7 repelling beads joined by 10 springs

Classical beads a to g move in three dimensions. Each of the springs ab, ad, bc, bd, be, bf, cd, de, df, dg has the energy r²/2, and each of the 21 pairs of beads adds −ln r, r being their distance. Springs can cross. Enclose the lowest energy E₀.

Bounds are rounded outwards (lower ones down, upper ones up), the best c down, and energies in other dimensions up. Unless stated otherwise, gaps come from the printed bounds.

For any w > 0, −ln r ≥ m(w) − wr²/2 with m = (1 + ln w)/2, and equality at w = 1/r². Giving each pair a weight w leaves Σ m(w) plus a quadratic form in the positions, with the matrix Ω = L − L(w), where L is the springs' graph Laplacian and L(w) that of the weights. So Ω ⪰ 0 proves E₀ ≥ Σ m(w).

Equal weights. The degrees are 2, 5, 2, 6, 2, 2, 1, and det(λ − L) = λ(λ − 1)(λ − 2)³(λ − 6)(λ − 7). Its lowest nonzero root, 1, must cover the eigenvalue 7w of L(w), so w = 0.1428 (rounded down) and E₀ ≥ −9.94.

Paths. There are 10, 11 pairs at graph distances D = 1, 2. Try w = c/D². By Cauchy–Schwarz a pair's r² is at most D times the sum of r² along a shortest path, so it loads each spring there by c/D, shared equally among such paths. The loads, divided by c, are
dg: 1 + 5/2 = 3.5
ad cd de df: 1 + (5/2)/2 = 2.25
ab bc be bf: 1 + (3/2)/2 = 1.75
bd: 1 + 1/2 = 1.5
Loads up to 1 keep Ω ⪰ 0, so c ≈ 0.2857. The unrounded c gives m ≈ −0.1264, −0.8195 and E₀ ≥ −10.28. Testing Ω directly allows c = 0.4, for −6.75.

Free weights. E is convex in the Gram matrix of the beads, so its minimum in 6 dimensions is easy to find, and its unrounded distances give the best w, here rounded down.
pairs | D | r | w | m | r in 3D
ab bc be bf | 1 | 1.329 | 0.566 | 0.2154 | 1.33
ad cd de df | 1 | 1.495 | 0.447 | 0.0974 | 1.49
bd | 1 | 0.962 | 1.08 | 0.5385 | 0.96
dg | 1 | 2.019 | 0.245 | −0.2032 | 2.02
ac ae af ce cf ef | 2 | 2.135 | 0.219 | −0.2593 | 1.85–2.61
ag cg eg fg | 2 | 3.039 | 0.108 | −0.6128 | 3.04
bg | 2 | 2.981 | 0.112 | −0.5946 | 2.98
Ω has the diagonal 0.222, 1.544, 0.222, 2.887, 0.222, 0.222, 0.211, and exact elimination finds only the positive pivots 0.222, 0.696, 0.006, 0.03, 0.002, 0.001. So E₀ ≥ −3.02. Weights of 14 digits (<0.01 s) give −3.00, and with the best of 150 descents in 3D,
−3.00 ≤ E₀ ≤ −2.82.

Relative to the spring energy, which the virial theorem fixes at 10.5, the gap is 68% with equal weights, 71% with paths, 37% with the best c and 1.7% with free weights. The relaxed optimum spans 4 dimensions (numerically), with Σx² = 6.62, 2.28, 2.28, 2.28 along its principal axes. The trial has Σx² = 6.62, 3.42, 3.42. Of the gap, from unrounded values, under 0.1% is the quadratic form Ω, and the tangents lose over 99.9%, led by the row of ac (over 99.9%). The best energies found in 1D (1.13) and in 2D (−2.26) obey the same bound.